Frustration among nine commuting Pauli strings on five qubits

Each site has a spin ½ with Pauli matrices X, Y, Z, and a string is a product of these. Using the relations among its commuting terms, find the lowest eigenvalue E₀ of
  (a) H = −2X₁X₂X₃ + Z₁Y₃Y₄ + 3Y₁Z₃Y₅ + 3X₁Z₄X₅ − 2Z₂Z₃Z₄ − X₂Y₄Y₅ − 3X₃X₄Z₅ − Y₁Y₂X₃Z₅ − 2X₁X₂X₄Z₅
  (b) H = −X₁Y₂X₄ + Z₁Y₃Y₄ − Y₁Z₄Z₅ − X₂X₃Z₄ + Z₂Y₄Y₅ + Z₃X₄X₅ − Y₁Z₃Y₄Y₅ − Y₂X₃X₄Y₅ − Z₂Z₃Z₄Z₅
  (c) H = −2X₁Y₂Z₄ − Z₁X₂X₅ + Y₁X₄Z₅ + 2Z₂Y₄Y₅ + Z₃Z₄X₅ − Z₁Y₂Y₄Z₅ − Z₁Y₃X₄X₅ − X₁X₃Z₄Z₅ + 2Z₂Z₃X₄Z₅
  (d) H = −2X₁Z₂X₃ − 3Y₁Y₂Z₄ − 5Z₁X₂Z₅ − 2Z₁Y₃X₄ + 2Y₁Z₃Y₅ + 4Y₂Y₃X₅ − 4X₃Z₄Z₅ + 5Y₁Z₂Z₃X₄ − 3Z₂X₃Y₄X₅

(a) Give each string the sign that H favours: g₁ = X₁X₂X₃, g₂ = −Z₁Y₃Y₄, g₃ = −Y₁Z₃Y₅, g₄ = −X₁Z₄X₅, g₅ = Z₂Z₃Z₄, g₆ = X₂Y₄Y₅, g₇ = X₃X₄Z₅, g₈ = Y₁Y₂X₃Z₅, g₉ = X₁X₂X₄Z₅. With the projectors uₖ = (1 − gₖ)/2,
  H = −18 + 4u₁ + 2u₂ + 6u₃ + 6u₄ + 4u₅ + 2u₆ + 6u₇ + 2u₈ + 4u₉.

Where a product is −1, at least one factor is −1. Among the frustrated products are
  g₄g₆g₉ = (−X₁X₂X₄Z₅)(X₁X₂X₄Z₅) = −1, so u₄ + u₆ + u₉ ≥ 1
  g₂g₃g₄g₇ = (X₁X₃Y₄Y₅)(−X₁Z₄X₅)(X₃X₄Z₅) = (−X₃X₄Z₅)(X₃X₄Z₅) = −1, so u₂ + u₃ + u₄ + u₇ ≥ 1
With weights 2 and 2 they add up to 2u₂ + 2u₃ + 4u₄ + 2u₆ + 2u₇ + 2u₉ ≥ 4. No coefficient exceeds H's, so E₀ ≥ −18 + 4 = −14.

The strings g₁, g₂, g₃, g₄ and g₅ are independent, so some state has g₁ = g₃ = g₄ = g₅ = 1, g₂ = −1. In it
  g₆ = g₁g₂g₃ = −1
  g₇ = −g₂g₃g₄ = 1
  g₈ = g₁g₃g₄g₅ = 1
  g₉ = −g₁g₂g₃g₄ = 1
It pays for g₂ and g₆, and has energy −18 + 2 + 2 = −14. The bounds meet, so E₀ = −14.

(b) Let g₁ = X₁Y₂X₄, g₂ = −Z₁Y₃Y₄, g₃ = Y₁Z₄Z₅, g₄ = X₂X₃Z₄, g₅ = −Z₂Y₄Y₅, g₆ = −Z₃X₄X₅, g₇ = Y₁Z₃Y₄Y₅, g₈ = Y₂X₃X₄Y₅, g₉ = Z₂Z₃Z₄Z₅. Then
  H = −9 + 2u₁ + 2u₂ + 2u₃ + 2u₄ + 2u₅ + 2u₆ + 2u₇ + 2u₈ + 2u₉.

Among the frustrated products are
  g₅g₆g₉ = (−Z₂Z₃Z₄Z₅)(Z₂Z₃Z₄Z₅) = −1, so u₅ + u₆ + u₉ ≥ 1
  g₁g₂g₇g₈ = (−Y₁Y₂Y₃Z₄)(Y₁Z₃Y₄Y₅)(Y₂X₃X₄Y₅) = (−Y₂X₃X₄Y₅)(Y₂X₃X₄Y₅) = −1, so u₁ + u₂ + u₇ + u₈ ≥ 1
With weights 2 and 2 they add up to 2u₁ + 2u₂ + 2u₅ + 2u₆ + 2u₇ + 2u₈ + 2u₉ ≥ 4, so E₀ ≥ −9 + 4 = −5.

The strings g₁, g₂, g₃, g₄ and g₅ are independent, so some state has g₁ = g₂ = g₃ = g₄ = g₅ = 1. In it
  g₆ = −g₁g₂g₃g₄g₅ = −1
  g₇ = −g₁g₂g₄g₅ = −1
  g₈ = g₄g₅ = 1
  g₉ = g₁g₂g₃g₄ = 1
It pays for g₆ and g₇, and has energy −9 + 2 + 2 = −5. The bounds meet, so E₀ = −5.

(c) Let g₁ = X₁Y₂Z₄, g₂ = Z₁X₂X₅, g₃ = −Y₁X₄Z₅, g₄ = −Z₂Y₄Y₅, g₅ = −Z₃Z₄X₅, g₆ = Z₁Y₂Y₄Z₅, g₇ = Z₁Y₃X₄X₅, g₈ = X₁X₃Z₄Z₅, g₉ = −Z₂Z₃X₄Z₅. Then
  H = −12 + 4u₁ + 2u₂ + 2u₃ + 4u₄ + 2u₅ + 2u₆ + 2u₇ + 2u₈ + 4u₉.

Among the frustrated products are
  g₂g₄g₆ = (−Z₁Y₂Y₄Z₅)(Z₁Y₂Y₄Z₅) = −1, so u₂ + u₄ + u₆ ≥ 1
  g₄g₅g₉ = (Z₂Z₃X₄Z₅)(−Z₂Z₃X₄Z₅) = −1, so u₄ + u₅ + u₉ ≥ 1
With weights 2 and 2 they add up to 2u₂ + 4u₄ + 2u₅ + 2u₆ + 2u₉ ≥ 4, so E₀ ≥ −12 + 4 = −8.

The strings g₁, g₂, g₃, g₅ and g₇ are independent, so some state has g₁ = g₃ = g₇ = 1, g₂ = g₅ = −1. In it
  g₄ = −g₁g₂g₃ = 1
  g₆ = g₁g₃ = 1
  g₈ = −g₃g₅g₇ = 1
  g₉ = g₁g₂g₃g₅ = 1
It pays for g₂ and g₅, and has energy −12 + 2 + 2 = −8. The bounds meet, so E₀ = −8.

(d) Let g₁ = X₁Z₂X₃, g₂ = Y₁Y₂Z₄, g₃ = Z₁X₂Z₅, g₄ = Z₁Y₃X₄, g₅ = −Y₁Z₃Y₅, g₆ = −Y₂Y₃X₅, g₇ = X₃Z₄Z₅, g₈ = −Y₁Z₂Z₃X₄, g₉ = Z₂X₃Y₄X₅. Then
  H = −30 + 4u₁ + 6u₂ + 10u₃ + 4u₄ + 4u₅ + 8u₆ + 8u₇ + 10u₈ + 6u₉.

Among the frustrated products are
  g₁g₄g₈ = (Y₁Z₂Z₃X₄)(−Y₁Z₂Z₃X₄) = −1, so u₁ + u₄ + u₈ ≥ 1
  g₂g₅g₆g₇ = (−Y₂Z₃Z₄Y₅)(−Y₂Y₃X₅)(X₃Z₄Z₅) = (−X₃Z₄Z₅)(X₃Z₄Z₅) = −1, so u₂ + u₅ + u₆ + u₇ ≥ 1
  g₂g₆g₈g₉ = (−Y₁Y₃Z₄X₅)(−Y₁Z₂Z₃X₄)(Z₂X₃Y₄X₅) = (−Z₂X₃Y₄X₅)(Z₂X₃Y₄X₅) = −1, so u₂ + u₆ + u₈ + u₉ ≥ 1
With weights 4, 4 and 2 they add up to 4u₁ + 6u₂ + 4u₄ + 4u₅ + 6u₆ + 4u₇ + 6u₈ + 2u₉ ≥ 10, so E₀ ≥ −30 + 10 = −20.

The strings g₁, g₂, g₃, g₄ and g₅ are independent, so some state has g₁ = g₂ = −1, g₃ = g₄ = g₅ = 1. In it
  g₆ = −g₁g₃g₅ = 1
  g₇ = g₁g₂g₃ = 1
  g₈ = −g₁g₄ = 1
  g₉ = −g₂g₃g₄g₅ = 1
It pays for g₁ and g₂, and has energy −30 + 4 + 6 = −20. The bounds meet, so E₀ = −20.